Certified bond orders and charges of a C₁₂H₁₀ hydrocarbon with one square and one pentagon in the Pariser–Parr–Pople model

The molecule is C₁₂H₁₀, with the SMILES C=CC(C=C)=C1C=C2C=CC2=C1. Its 12 carbons, numbered in that order, have one π orbital each, and the 13 bonds are 1–2–3–4–5, 6–7–…–12, 3–6, 6–12 and 8–11. The Hamiltonian is H = −Σ tᵢⱼhᵢⱼ + U Σ nᵢ↑nᵢ↓ + Σ Vᵢⱼ(nᵢ − 1)(nⱼ − 1), where hᵢⱼ = Σσ (c†ᵢσ cⱼσ + h.c.) hops along a bond. The hopping tᵢⱼ is 2.6 eV on 1–2, 3–6, 4–5, 7–8, 9–10 and 11–12, and 2.2 eV on the other bonds, with U = 8 eV. The geometry is idealized as flat, with bonds of 1.4 Å, regular rings, radial bonds from the rings and 120° angles in the chains; 1–2–3–6, 6–3–4–5 and 2–3–6–7 are trans. The last sum has each pair of atoms once. At r Å apart, Vᵢⱼ is the screened form U/(2√(1 + 0.6117r²)) rounded to 0.01 eV, which at the shortest distances gives 2.70 eV at 1.40 Å, 2.17 eV at 1.98 Å and 1.97 eV at 2.265 Å.

Consider the lowest state of this finite lattice model with 12 π electrons and total spin S = Sᶻ = 0, or the equal mixture if there are several. We bound its expectation values of 12 local operators X, such as h₁₂, n₇, n₁↑n₁↓ and S₁·S₂. A bond's order is ⟨hᵢⱼ⟩/2.

Bounds are rounded outwards (lower ones down, upper ones up, after a tiny safety margin that can shift even round values). Ratios and percentages come from the printed numbers.

The Hückel levels are −5.771, −4.592, −2.806, −2.600, −2.082, −0.827, 0.768, 1.598, 2.600, 3.345, 5.082 and 5.283 eV, so 12 free electrons close a shell below a gap of 1.595 eV. Atom by atom, the frontier orbitals are (0.34, 0.11, −0.36, 0.11, 0.34, −0.30, 0.16, 0.30, −0.38, −0.38, 0.30, 0.16) at −0.827 eV and (0.39, −0.12, −0.42, −0.12, 0.39, 0.32, 0.19, −0.33, 0.21, 0.21, −0.33, 0.19) at 0.768 eV. A Lanczos vector of spin 0 over 853,776 determinants shows that the lowest singlet has ⟨H⟩ ≤ −23.9509 eV, against −21.1596 eV for the best determinant found, a correlation energy of 2.7913 eV. So that singlet's ⟨X⟩ lies between the least and greatest values over all moments that obey its ceiling on ⟨H⟩, make ⟨A†B⟩ a positive semidefinite matrix, and have ⟨A†Z⟩ = 0 for Z = Σnᵢ − 12 and the total Sᶻ and S⁺. They are also invariant under spin rotations and the symmetry (1↔5, 2↔4, 7↔12, 8↔11, 9↔10). A and B run over 1, cᵢσ, nᵢ, nᵢ↑nᵢ↓, cᵢ↑cᵢ↓ and the spins Sᵢ and the families below, together with adjoints, spin-rotated images and i ↔ j.

level | added | moments | ⟨H⟩ ≥ | room under the ceiling | room/correlation energy | seconds for all X
1 | nᵢ↓cᵢ↑ on the 12 atoms | 364 | −26.5409 | 2.5900 | 93% | 3.9
2 | c†ᵢσ cⱼσ′ and cᵢσ cⱼσ′ on the 13 bonds | 848 | −25.6272 | 1.6763 | 60% | 28
3 | Sᶻᵢcⱼ↑ + S⁻ᵢcⱼ↓ on the 13 bonds; nᵢcⱼ↑ on the 13 bonds | 1863 | −24.5835 | 0.6326 | 23% | 230
4 | stationarity conditions, ⟨[H, A†B]⟩ = 0, true of any eigenstate, for A and B of the form cᵢ↑ or nᵢ↓cᵢ↑ | 1986 | −24.5835 | 0.6326 | 23% | 250

Each end of each interval on ⟨X⟩ has its own verified certificate.

X | free electrons | level 1 | level 2 | level 3 | level 4 | symmetry-averaged trial state
h₁₂ | 1.808 | [0.60, 2.00] | [0.81, 1.97] | [1.179, 1.891] | [1.179, 1.891] | 1.667
h₂₃ | 0.814 | [−0.11, 1.40] | [0.07, 1.34] | [0.315, 1.158] | [0.315, 1.158] | 0.687
h₃₆ | 1.368 | [−0.32, 1.95] | [0.07, 1.86] | [0.609, 1.721] | [0.609, 1.720] | 1.374
h₆₇ | 0.859 | [−0.08, 1.41] | [0.16, 1.35] | [0.379, 1.180] | [0.380, 1.179] | 0.716
h₈,₁₁ | 0.618 | [−0.76, 1.77] | [−0.46, 1.56] | [−0.058, 1.186] | [−0.057, 1.185] | 0.524
h₁₂ − h₈,₁₁ | 1.190 | [−0.57, 2.48] | [−0.26, 2.15] | [0.292, 1.747] | [0.293, 1.746] | 1.143
n₃ | 0.961 | [0.32, 1.66] | [0.46, 1.51] | [0.661, 1.310] | [0.807, 1.164] | 0.982
n₇ | 1.027 | [0.54, 1.48] | [0.64, 1.38] | [0.787, 1.236] | [0.895, 1.126] | 1.016
n₁↑n₁↓ | 0.238 | [−0.01, 0.49] | [0.00, 0.40] | [0.030, 0.286] | [0.057, 0.234] | 0.135
n₆↑n₆↓ | 0.263 | [−0.01, 0.71] | [−0.01, 0.58] | [0.028, 0.403] | [0.057, 0.331] | 0.174
S₁·S₂ | −0.306 | [−0.71, 0.71] | [−0.65, −0.14] | [−0.586, −0.292] | [−0.586, −0.292] | −0.474
S₈·S₁₁ | −0.036 | [−0.71, 0.71] | [−0.58, 0.26] | [−0.343, 0.121] | [−0.343, 0.121] | −0.033

Level 3 proves that bond 1–2 has a higher order than 8–11. Level 4 proves that the interaction lowers ⟨n₁↑n₁↓⟩. No level proves that the interaction lowers ⟨S₁·S₂⟩, that atom 7 has a negative π charge or that atom 3 has a positive π charge, as in the trial state. Subtracting level 4's intervals of h₁₂ and h₈,₁₁ would give [−0.006, 1.948], 1.34 times as wide as bounding the difference itself. Stationarity narrows the intervals by 0% for S₁·S₂ up to 49% for n₇.

A worse trial state raises the ceiling. At level 3 the interval for h₈,₁₁ then grows like this:

ceiling raised by | room | interval | width/√room
0 | 0.6326 | [−0.058, 1.186] | 1.6
0.6 | 1.2326 | [−0.312, 1.412] | 1.6
2 | 2.6326 | [−0.723, 1.737] | 1.5
9 | 9.6326 | [−1.783, 2.001] | 1.2

From the first row to the third, the width goes as the room to the power 0.48, near the ½ expected if the least energy at fixed ⟨X⟩ is quadratic in ⟨X⟩.